A two-electron InAs quantum dot in a magnetic field

Two electrons move in a continuous plane with ħω₀ = 2 meV of parabolic confinement and a perpendicular field of 0.6 T. InAs is modelled by one band with m* = 0.023, dielectric constant 15.2 and |g*| = 15, taking 1 hartree = 27211.4 meV and μ_B = 0.057884 meV/T as exact. Is the ground state a singlet or a triplet?

Bounds on ε, on energies and on the fields at which levels change order are rounded outwards (lower ones down, upper ones up). Percentages come from the printed bounds.

In meV, ½ħω_c = 0.057884 × 0.6/0.023 = 1.51002, ħω = √(2² + 1.51002²) = 2.50602, and the effective hartree is 27211.4 × 0.023/15.2² = 2.70889. So the relative motion is p² + r²/4 + λ/r with λ = √(2.70889/2.50602) = 1.03969. If λ/r raises its lowest level of angular momentum m by ε, the energy is 2.50602(2 + m + ε) − 1.51002m, less 15 × 0.057884 × 0.6 = 0.52096 for the triplets of odd m. Only m ≥ 0 can win.

In the free state, Bazley gives ε ≥ min(λ/⟨r⟩, 2), and first order ε ≤ λ⟨r⟩/(2m + 1). The tangent 1/r ≥ 3/2a − r²/2a³ leaves an oscillator.
m | ⟨r⟩ | Bazley | a | tangent | first order
0 | √(π/2) | 0.829 | 1.7 | 0.9174 + 1(√0.5768 − 1), so 0.676 | 1.304
1 | (3/2)√(π/2) | 0.553 | 2.1 | 0.7426 + 2(√0.7755 − 1), so 0.503 | 0.652
2 | (15/8)√(π/2) | 0.442 | 2.5 | 0.6238 + 3(√0.8669 − 1), so 0.417 | 0.489

Now let f be that state times n powers of r. Rayleigh–Ritz gives upper bounds, and the inner projection λ/r ≥ λ|g⟩⟨g|r|g⟩⁻¹⟨g|, on the functions g = (free Hamiltonian − energy)f, gives lower ones.
m | at λ = 0 | simple bounds | n = 8
0 | 5.012 | [7.089, 8.280] | [7.59896, 7.59897]
1 | 5.487 | [6.872, 7.122] | [7.03840, 7.03841]
2 | 7.004 | [8.111, 8.230] | [8.19967, 8.19968]
The tangent at a = 2.9 puts m = 3 above 8.389 even with the Zeeman term, and rises by about 0.89 for each further m. So the ground state is the m = 1 triplet, with the m = 0 singlet 0.56055 to 0.56057 meV higher. Of the listed m, the simple bounds would leave m = 0 and 1 open.

The first five m have these energies at other fields, where a higher m may lie lower.
B (T) | ħω | λ | m = 0 | m = 1 | m = 2 | m = 3 | m = 4
0 | √(4 + 0²) = 2.000 | 1.164 | [6.261, 6.262] | [7.377, 7.378] | [9.065, 9.066] | [10.897, 10.898] | [12.788, 12.789]
0.15 | √(4 + 0.3775²) = 2.035 | 1.154 | [6.356, 6.357] | [6.988, 6.989] | [8.461, 8.462] | [9.818, 9.819] | [11.497, 11.498]
0.3 | √(4 + 0.7550²) = 2.138 | 1.126 | [6.629, 6.630] | [6.824, 6.825] | [8.143, 8.144] | [9.091, 9.092] | [10.622, 10.623]
0.9 | √(4 + 2.265²) = 3.022 | 0.9468 | [8.932, 8.933] | [7.729, 7.730] | [8.872, 8.873] | [8.637, 8.638] | [10.041, 10.042]
1.2 | √(4 + 3.020²) = 3.622 | 0.8648 | [10.457, 10.458] | [8.685, 8.686] | [9.891, 9.892] | [9.221, 9.222] | [10.718, 10.719]
1.8 | √(4 + 4.530²) = 4.952 | 0.7396 | [13.753, 13.754] | [10.974, 10.975] | [12.439, 12.440] | [11.026, 11.027] | [12.837, 12.838]

These selected pairs of levels provably change order:
m | n | between (T) | width/upper end | time
0 and 1 | 2 | 0.3717 and 0.3729 | 0.32% | 0.23 s
0 and 1 | 3 | 0.37244 and 0.37249 | 0.013% | 0.22 s
0 and 1 | 4 | 0.37247 and 0.37248 | 0.0027% | 0.21 s
1 and 3 | 8 | 1.88491 and 1.88492 | 0.00053% | 0.28 s